A Delsarte–Yudin test of an eigenspace embedding of the dual polar graph of O⁺(6, 4) as a ground state of 1/r² on S⁸³

N = 170 classical particles lie on the unit sphere in ℝ⁸⁴, and r is the chord between two. The energy E sums 1/r² over all 14365 pairs, and E₀ is its minimum. The candidate is the vertices of the dual polar graph of O⁺(6, 4), which is distance-regular with intersection array {21, 20, 16; 1, 5, 21}, projected on the eigenspace −4 of its adjacency matrix and normalized.

Bounds are rounded outwards (lower ones down, upper ones up). Unlike other decimals, differences from a bound (also as percentages) use its printed value.

A vertex has 21, 84, 64 others at graph distances 1, 2, 3. The eigenvalue equation for the inner products t_i at distance i reads 21t₁ = −4, 1 + 20t₂ = −4t₁, 5t₁ + 16t₃ = −4t₂, so they are −4/21, −1/84, 1/16. Their squares sum to 85/42 over all vertices, which confirms the dimension 170/(85/42) = 84.

With t = x·y = 1 − r²/2, a pair has f(t) = 1/(2 − 2t). The zonal polynomials of S⁸³ are P₁ = t, P₂ = (84t² − 1)/83, P₃ = (86t³ − 3t)/83, P₄ = (7568t⁴ − 516t² + 3)/7055, P₅ = (1584t⁵ − 176t³ + 3t)/1411, … Decimals are calculated from unrounded values, and then rounded.
t | partners n | f | P₂ | P₃ | P₄ | P₅
−4/21 | 21 | 21/50 | 43/1743 | −212/768663 | −0.00081632 | 2204/12554829
−1/84 | 84 | 42/85 | −1/84 | 127/296352 | 1291/3111696 | −27/1075648
1/16 | 64 | 8/15 | −43/5312 | −341/169984 | 53/339968 | 563/5439488
So E/N = ½ Σ n f = 215371/5100. The candidate's structure factors S_k = 1 + Σ n P_k are S₁ = 0, S₂ = 0, S₃ = 0.90182, S₄ = 1.0277, S₅ = 1.0082, so it's a 2-design. Any configuration's S_k are sums of squares, and for h = Σ c_k P_k,
2E/N = 170c₀ − h(1) + Σ n (f − h) + Σ_(k≥1) c_k S_k.
A bound needs h ≤ f and c₁, c₂, … ≥ 0.

Interpolating f at its own −4/21, −4/21, −1/84, −1/84, 1/16, 1/16 gives Newton coefficients 21/50, 441/1250, 18522/53125, 0.344548, 0.367517, 0.392019, and h = 0.50616 + 0.51826 P₁ + 0.527819 P₂ + 0.525775 P₃ + 0.467683 P₄ + 0.349203 P₅. It proves E₀/N ≥ 41.576, and misses the candidate by (c₃S₃ + c₄S₄ + c₅S₅)/2 ≈ 0.65.

In an ideal 3-design, the 169 partners would have Σt = −1, Σt² = 43/42, Σt³ = −1. Gauss quadrature puts them at the roots of 3570t² + 3486t − 1, that is at −0.9768, 0.0003, with weights 1.07, 167.93. Let h touch f nearby. The divided differences of f at −29/30, −29/30, 0, 0 are
order 0: 15/59, 15/59, 1/2, 1/2
order 1: 450/3481, 15/59, 1/2
order 2: 450/3481, 15/59
order 3: 450/3481
Newton's products expand as
t + 29/30 = 29/30 + P₁
(t + 29/30)² = 2981/3150 + (29/15) P₁ + (83/84) P₂
(t + 29/30)²t = 29/1260 + (37513/38700) P₁ + (2407/1260) P₂ + (83/86) P₃
So h = 24587/48734 + (151033/299366) P₁ + (9130/24367) P₂ + (18675/149683) P₃. The slack f − h = (450/3481)(t + 29/30)²t²/(1 − t) is nonnegative on [−1, 1). Hence E₀/N ≥ (170c₀ − h(1))/2 = (170 × 24587/48734 − 89/59)/2, and
42.129 ≤ E₀/N ≤ 42.230.

These bounds differ by 0.101, which is 19% of the 0.542 saved over random positions. Of the slack, 24.9% comes from t = −4/21, 0.7% from t = −1/84, 18.2% from t = 1/16 and 56.2% from S₃.

Lower degrees give 42.00 (degree 1, contacts at −0.006) and 42.12 (degree 2, contacts at −1, 0.0001).